7 to 16 fermions held together by gravity in two dimensions

N identical fermions move in the two-dimensional continuum at zero total momentum, with H = Σpᵢ²/2m + Σv(rᵢⱼ) over all pairs and v(r) = −1/r. Units are ħ = m = 1. They have two spin states. Bound the bottom E of the spectrum when these hold 4 + 3, 8 + 1 or 15 + 1 particles.

Bounds are rounded outwards (lower ones down, upper ones up), with each boson energy in the summary rounded up. Gaps come from the printed numbers.

Pairs. At zero total momentum H is the sum over pairs of ap² + v with a = 2/N (Hall–Post), so an even pair is above that operator's lowest even level, and an odd pair above its lowest odd one (0 if there is none). Even pairs outnumber odd ones by at most Σ(column − row) over the Young diagram whose columns are the spin populations.
Stars. H is also half the sum, over each choice of a central particle, of the others moving independently around it in ap² + v with a = 1/(N − 1) (Lévy-Leblond). They must fill its levels by Pauli's rule. Let Fₙ be the sum of the lowest n states; labels such as 1p count the levels within a partial wave. A spin state with n particles then contributes [(N − n)Fₙ + nFₙ₋₁]/2.
Upper bounds come from determinants of oscillator orbitals, the lowest being exp(−r²/2s), filled in the order x, y, xx, xy, …. With Q quanta, their internal kinetic energy is (Q + (N − 1))/2s, and their potential energy is a sum of Talmi integrals Iₖ, the means of v in the densities r²ᵏ exp(−r²/2s). As v is concave in r², any tangent α + λr² lies above it, and that solvable problem bounds E from the same side (envelope theory).

N = 4 + 3. At a = 2/7 the even and odd levels are −7/2 and −7/18. The diagram gives −6, so on average at least 13.5 of the 21 pairs are odd, and E ≥ 7.5 × (−7/2) + 13.5 × (−7/18) ≥ −31.50. At a = 1/6 the lowest states are at or above −6 (1s) and −2/3 (2s, 1p ×2), so E ≥ 1.5 F₄ + 4 F₃ + 1.5 F₂ = 1.5 × (−8) + 4 × (−22/3) + 1.5 × (−20/3) ≥ −51.34. The determinant has Q = 6 and ⟨H⟩ = 6/s + 6I₀ + (99/8)I₁ − (3/4)I₂ + (27/8)I₃. At s = 0.546, I₀, I₁, … ≈ −1.696, −0.8481, −0.6361, −0.5300, so ⟨H⟩ ≈ 10.99 − 21.98 and E ≤ −10.99. The tangent at r = 2.29 has α ≈ −0.6550 and λ ≈ 0.04164, so E ≤ 21α + 12√(14λ) ≤ −4.59.

N = 8 + 1. At a = 2/9 the even and odd levels are −9/2 and −1/2. The diagram gives −27, so on average at least 31.5 of the 36 pairs are odd, and E ≥ 4.5 × (−9/2) + 31.5 × (−1/2) ≥ −36.0. At a = 1/8 the lowest states are at or above −8 (1s), −8/9 (2s, 1p ×2) and −8/25 (3s, 2p ×2, 1d ×2), so E ≥ 0.5 F₈ + 4 F₇ + 4 F₁ = 0.5 × (−896/75) + 4 × (−872/75) + 4 × (−8) ≥ −84.5. The determinant has Q = 14 and ⟨H⟩ = 11/s + (7/2)I₀ + (1967/64)I₁ − (439/16)I₂ + (1357/32)I₃ − (415/16)I₄ + (815/64)I₅. At s = 0.965, I₀, I₁, … ≈ −1.276, −0.6379, −0.4784, −0.3987, −0.3489, −0.3140, so ⟨H⟩ ≈ 11.4 − 22.8 and E ≤ −11.4. The tangent at r = 3.36 has α ≈ −0.4464 and λ ≈ 0.01318, so E ≤ 36α + 22√(18λ) ≤ −5.3.

N = 15 + 1. At a = 1/8 the even and odd levels are −8 and −8/9. The diagram gives −104, so at least 112 of the 120 pairs are odd, and E ≥ 8 × (−8) + 112 × (−8/9) ≥ −163.6. At a = 1/15 the lowest states are at or above −15 (1s), −5/3 (2s, 1p ×2), −3/5 (3s, 2p ×2, 1d ×2) and −15/49 (4s, 3p ×2, 2d ×2, 1f ×2), so E ≥ 0.5 F₁₅ + 7.5 F₁₄ + 7.5 F₁ = 0.5 × (−1217/49) + 7.5 × (−1202/49) + 7.5 × (−15) ≥ −308.9. The determinant has Q = 40 and ⟨H⟩ ≈ 27.5/s − 64.67/√s. At s = 0.723, ⟨H⟩ ≈ 38.04 − 76.06 and E ≤ −38.0. The tangent at r = 3.36 has α ≈ −0.4464 and λ ≈ 0.01318, so E ≤ 120α + 55√(32λ) ≤ −17.8.

Summary. The first bound puts every pair in the even level. The gap is between the best lower bound and the upper one, relative to the size of the lower bound.
N | no Pauli rule | parity | stars | upper bound | gap
4 + 3 | −73.50 | −31.50 | −51.34 | −10.99 | 65% (parity)
8 + 1 | −162.0 | −36.0 | −84.5 | −11.4 | 68% (parity)
15 + 1 | −960.0 | −163.6 | −308.9 | −38.0 | 77% (parity)
Subtracting the energy of a Gaussian state of as many bosons proves that antisymmetry costs at least −31.50 + 57.72 = 26.22 for N = 7, −36.0 + 127.2 = 91.2 for N = 9 and −163.6 + 753.9 = 590.3 for N = 16.